Certifying the spin gap of an acyclic C₁₄H₁₆ non-Kekulé diradical in the Pariser–Parr–Pople model

The molecule is C₁₄H₁₆, with the SMILES [CH2]C(=C)C([CH2])=CC(C=C)=C(C=C)C=C. Its 14 carbons, numbered in that order, have one π orbital each, and the 13 bonds are 1–2–3, 4–5, 6–7–8–9, 10–11–12, 13–14, 2–4, 4–6, 7–10 and 10–13. The Hamiltonian is H = −t Σ hᵢⱼ + U Σ nᵢ↑nᵢ↓ + Σ Vᵢⱼ(nᵢ − 1)(nⱼ − 1), where hᵢⱼ = Σσ (c†ᵢσ cⱼσ + h.c.) hops along a bond. Here t = 2.4 eV and U = 8 eV. The geometry is idealized as flat, with bonds of 1.4 Å and 120° angles; 1–2–4–5, 2–4–6–7, 4–6–7–10, 6–7–8–9, 6–7–10–13, 7–10–11–12 and 7–10–13–14 are trans. The last sum has each pair of atoms once. At r Å apart, Vᵢⱼ is the screened form U/(2√(1 + 0.6117r²)) rounded to 0.01 eV, which at the shortest distances gives 2.70 eV at 1.40 Å, 1.87 eV at 2.42 Å and 1.66 eV at 2.80 Å.

For 14 π electrons in this finite lattice model, E(M) is the lowest energy with Sᶻ = M, that is, with total spin at least M. Is the ground state a singlet, and by what margin?

Bounds are rounded outwards (lower ones down, upper ones up). Gaps and ratios come from the rounded numbers.

The Hückel levels are ±5.367, ±4.636, ±3.394, ±2.400 (twice), ±1.242 and 0 (twice) eV, so 14 free electrons leave an open shell, with two in the two orbitals at 0 eV. That level is spanned by |1⟩ − |3⟩ and |5⟩ − |6⟩ + |10⟩ − |12⟩ − |14⟩, which share no atom. Atoms 1, 3, 4, 7, 9, 11 and 13 form one sublattice, against seven in the other, so Ovchinnikov's rule suggests S = 0.

Free electrons have −38.88 eV at M = 0 and −38.88 eV at M = 1. With the interaction, matrix-product states of bond dimension 200 give E(0) ≤ −24.423 eV and E(1) ≤ −24.354 eV.

The trial states suggest Δ = E(1) − E(0) ≈ 0.069 eV, but a positive lower bound on Δ needs a lower bound on E(1) above −24.423 eV. We minimize ⟨H⟩ over moments for which ⟨A†B⟩ is a positive semidefinite matrix, and verify the dual solution in interval arithmetic. The sector enters as ⟨A†Z⟩ = 0 for Z = Σnᵢ − 14 and, for M = 1, the total Sᶻ − 1. Moments are averaged over particle–hole conjugation. Rung 0 draws A and B from 1, cᵢσ, nᵢ, nᵢ↑nᵢ↓, cᵢ↑cᵢ↓ and the spins Sᵢ, and each later rung adds a family, all together with adjoints, spin-rotated images and i ↔ j.

rung | added | moments | seconds | E(0) ≥ | E(1) ≥ | Δ ≥ | Δ ≤
0 | – | 427 and 756 | 0.7 | −38.879 | −38.879 | −14.456 | 14.525
1 | nᵢ↓cᵢ↑ on the 14 atoms | 560 and 1029 | 1.3 | −27.531 | −27.011 | −2.588 | 3.177
2 | c†ᵢσ cⱼσ′ and cᵢσ cⱼσ′ on the 13 bonds | 1136 and 2431 | 12 | −26.144 | −25.738 | −1.315 | 1.790
3 | Sᶻᵢcⱼ↑ + S⁻ᵢcⱼ↓ on the 13 bonds | 1572 and 3303 | 28 | −25.204 | −25.018 | −0.595 | 0.850

No rung proves Δ > 0: the last leaves 0.664 eV between the bounds on E(1), which is 9.6 times the expected gap. The differences of each rung's two lower bounds, 0.520, 0.406 and 0.186 eV from rung 1 on, are only estimates. At rung 1, a rotation-invariant mixture with only ⟨S²⟩ ≥ 2 has 560 moments and gives E(1) ≥ −27.531 eV, a loss of 0.520 eV.

Some uncertified moments at rung 3, beside the trial states', are:

moment | M = 0, optimum | M = 0, trial | M = 1, optimum | M = 1, trial
⟨Sᶻ₁⟩ | 0.000 | 0.000 | 0.271 | 0.287
⟨Sᶻ₂⟩ | 0.000 | 0.000 | −0.060 | −0.069
⟨Sᶻ₃⟩ | 0.000 | 0.000 | 0.270 | 0.286
⟨Sᶻ₄⟩ | 0.000 | 0.000 | −0.010 | −0.028
⟨Sᶻ₅⟩ | 0.000 | 0.000 | 0.135 | 0.110
⟨Sᶻ₆⟩ | 0.000 | 0.000 | 0.107 | 0.143
⟨Sᶻ₇⟩ | 0.000 | 0.000 | −0.011 | −0.057
⟨Sᶻ₈⟩ | 0.000 | 0.000 | 0.006 | 0.023
⟨h₁₂⟩ | 1.177 | 1.185 | 1.180 | 1.195
⟨h₂₃⟩ | 1.178 | 1.187 | 1.181 | 1.198
⟨h₂₄⟩ | 0.744 | 0.680 | 0.713 | 0.633
⟨h₄₅⟩ | 1.310 | 1.367 | 1.302 | 1.417
⟨h₄₆⟩ | 0.991 | 0.936 | 1.003 | 0.906
⟨h₆₇⟩ | 1.161 | 1.166 | 1.149 | 1.202
⟨h₇₈⟩ | 0.826 | 0.761 | 0.849 | 0.762
⟨h₇,₁₀⟩ | 0.988 | 0.984 | 0.972 | 0.945

For the plain Hubbard model on the same graph, in units of t, the first rungs give these lower bounds on Δ.

model | E(0) ≤ | E(1) ≤ | difference | rung 1 | rung 2
Hubbard, U = 1t | −13.176 | −13.167 | 0.009 | −0.184 | −0.178
Hubbard, U = 2t | −10.743 | −10.719 | 0.024 | −0.523 | −0.464
Hubbard, U = 4t | −7.392 | −7.355 | 0.037 | −0.989 | −0.830